A sum of squares for three coupled anharmonic coordinates

(a) A particle in three dimensions has H = −∇² + V with V = x⁴ + x²y²/4 + y²z²/4 + 9z⁴ + 4xz + y²/2 (ħ²/2m = 1). E₀ is its lowest energy. Enclose E₀ between a sum of squares and a Gaussian.
(b) As in (a), with V = x⁴ + x²y²/4 + y²z²/4 + 9z⁴ + 4xz + y².
(c) As in (a), with V = x⁴ + x²y²/4 + y²z²/4 + 9z⁴ + 4xz + 2y².

Bounds are rounded outwards (lower ones down, upper ones up). Gaps and percentages come from the rounded numbers as printed.

(a) For any real vector field W, H = ΣAᵢ†Aᵢ + U with Aᵢ = ∂ᵢ + Wᵢ and U = V + div W − |W|². So E₀ ≥ min U.

W = (2x/3, 2y/3, 2z/3) has div W = 2 and |W|² = 4x²/9 + 4y²/9 + 4z²/9, so
  U = x⁴ + x²y²/4 + y²z²/4 + 9z⁴ − 4x²/9 + 4xz + y²/18 − 4z²/9 + 2
    = (x² − z²/2 − 13/18)² + (35/4)(z² − 5/21)² + x²y²/4 + (xz + 1/2)² + y²z²/4 + (x + 3z/2)² + y²/18 + 3z²/4 + 1661/2268
and E₀ ≥ 1661/2268 > 0.73.

W = (x/2, y/2, 3z/2) has div W = 5/2 and |W|² = x²/4 + y²/4 + 9z²/4, so
  U = x⁴ + x²y²/4 + y²z²/4 + 9z⁴ − x²/4 + 4xz + y²/4 − 9z²/4 + 5/2
    = (x² − z²/2 − 5/8)² + (35/4)(z² − 47/140)² + x²y²/4 + (xz + 1/2)² + y²z²/4 + (x + 3z/2)² + y²/4 + 3z²/4 + 489/560
and E₀ ≥ 489/560 > 0.87.

W = (x + 2z/3, 2y/3, 2x/3 + 2z) has div W = 11/3 and |W|² = 13x²/9 + 4xz + 4y²/9 + 40z²/9, so
  U = x⁴ + x²y²/4 + y²z²/4 + 9z⁴ − 13x²/9 + y²/18 − 40z²/9 + 11/3
    = (x² − 13/18)² + 9(z² − 20/81)² + x²y²/4 + y²z²/4 + y²/18 + 7571/2916
and E₀ ≥ 7571/2916 > 2.59.

Upper bound. Let ψ² be Gaussian with covariance C = [[α, 0, κ], [0, β, 0], [κ, 0, δ]] and mean 0, so that its kinetic energy is tr C⁻¹/4. Here ⟨V⟩ = 3α² + αβ/4 + βδ/4 + 27δ² + 4κ + β/2. With α = 1/3, β = 2/3, δ = 1/6 and κ = −1/30, E₀ ≤ (75/98 + 3/8 + 75/49) + (1/3 + 1/18 + 1/36 + 3/4 − 2/15 + 1/3) = 23741/5880 < 4.04.

So 2.59 ≤ E₀ ≤ 4.04, a gap of 31% of the zero-point energy (4.61). Numerically (uncertified) E₀ ≈ 3.942. On the same scale the lower bounds 0.73, 0.87 and 2.59 miss it by 70%, 67% and 29%, and the upper by 2.1%.

(b) W = (x, y, z) has div W = 3 and |W|² = x² + y² + z², so
  U = x⁴ + x²y²/4 + y²z²/4 + 9z⁴ − x² + 4xz − z² + 3
    = (x² − z²/2 − 1)² + (35/4)(z² − 2/7)² + x²y²/4 + (xz + 1/2)² + y²z²/4 + (x + 3z/2)² + 3z²/4 + 29/28
and E₀ ≥ 29/28 > 1.03.

W = (x/2, y, 3z/2) has div W = 3 and |W|² = x²/4 + y² + 9z²/4, so
  U = x⁴ + x²y²/4 + y²z²/4 + 9z⁴ − x²/4 + 4xz − 9z²/4 + 3
    = (x² − z²/2 − 5/8)² + (35/4)(z² − 47/140)² + x²y²/4 + (xz + 1/2)² + y²z²/4 + (x + 3z/2)² + 3z²/4 + 769/560
and E₀ ≥ 769/560 > 1.37.

W = (x + 2z/3, y, 2x/3 + 2z) has div W = 4 and |W|² = 13x²/9 + 4xz + y² + 40z²/9, so
  U = x⁴ + x²y²/4 + y²z²/4 + 9z⁴ − 13x²/9 − 40z²/9 + 4
    = (x² − 13/18)² + 9(z² − 20/81)² + x²y²/4 + y²z²/4 + 8543/2916
and E₀ ≥ 8543/2916 > 2.92.

Upper bound. Here ⟨V⟩ = 3α² + αβ/4 + βδ/4 + 27δ² + 4κ + β. With α = 1/3, β = 1/2, δ = 1/6 and κ = −1/20, E₀ ≤ (150/191 + 1/2 + 300/191) + (1/3 + 1/24 + 1/48 + 3/4 − 1/5 + 1/2) < 4.31.

So 2.92 ≤ E₀ ≤ 4.31, a gap of 28% of the zero-point energy (4.88). Numerically (uncertified) E₀ ≈ 4.210. On the same scale the lower bounds 1.03, 1.37 and 2.92 miss it by 65%, 58% and 26%, and the upper by 2.0%.

(c) W = (x, y, z) has div W = 3 and |W|² = x² + y² + z², so
  U = x⁴ + x²y²/4 + y²z²/4 + 9z⁴ − x² + 4xz + y² − z² + 3
    = (x² − z²/2 − 1)² + (35/4)(z² − 2/7)² + x²y²/4 + (xz + 1/2)² + y²z²/4 + (x + 3z/2)² + y² + 3z²/4 + 29/28
and E₀ ≥ 29/28 > 1.03.

W = (2x/3, 4y/3, 5z/3) has div W = 11/3 and |W|² = 4x²/9 + 16y²/9 + 25z²/9, so
  U = x⁴ + x²y²/4 + y²z²/4 + 9z⁴ − 4x²/9 + 4xz + 2y²/9 − 25z²/9 + 11/3
    = (x² − z² − 13/18)² + 8(z² − 47/144)² + x²y²/4 + 2(xz + 1/2)² + y²z²/4 + (x + z)² + 2y²/9 + 1549/864
and E₀ ≥ 1549/864 > 1.79.

W = (x + 2z/3, 4y/3, 2x/3 + 2z) has div W = 13/3 and |W|² = 13x²/9 + 4xz + 16y²/9 + 40z²/9, so
  U = x⁴ + x²y²/4 + y²z²/4 + 9z⁴ − 13x²/9 + 2y²/9 − 40z²/9 + 13/3
    = (x² − 13/18)² + 9(z² − 20/81)² + x²y²/4 + y²z²/4 + 2y²/9 + 9515/2916
and E₀ ≥ 9515/2916 > 3.26.

Upper bound. Here ⟨V⟩ = 3α² + αβ/4 + βδ/4 + 27δ² + 4κ + 2β. With α = 1/3, β = 1/3, δ = 1/6 and κ = −1/30, E₀ ≤ (75/98 + 3/4 + 75/49) + (1/3 + 1/36 + 1/72 + 3/4 − 2/15 + 2/3) = 27661/5880 < 4.71.

So 3.26 ≤ E₀ ≤ 4.71, a gap of 28% of the zero-point energy (5.27). Numerically (uncertified) E₀ ≈ 4.605. On the same scale the lower bounds 1.03, 1.79 and 3.26 miss it by 68%, 53% and 26%, and the upper by 2.0%.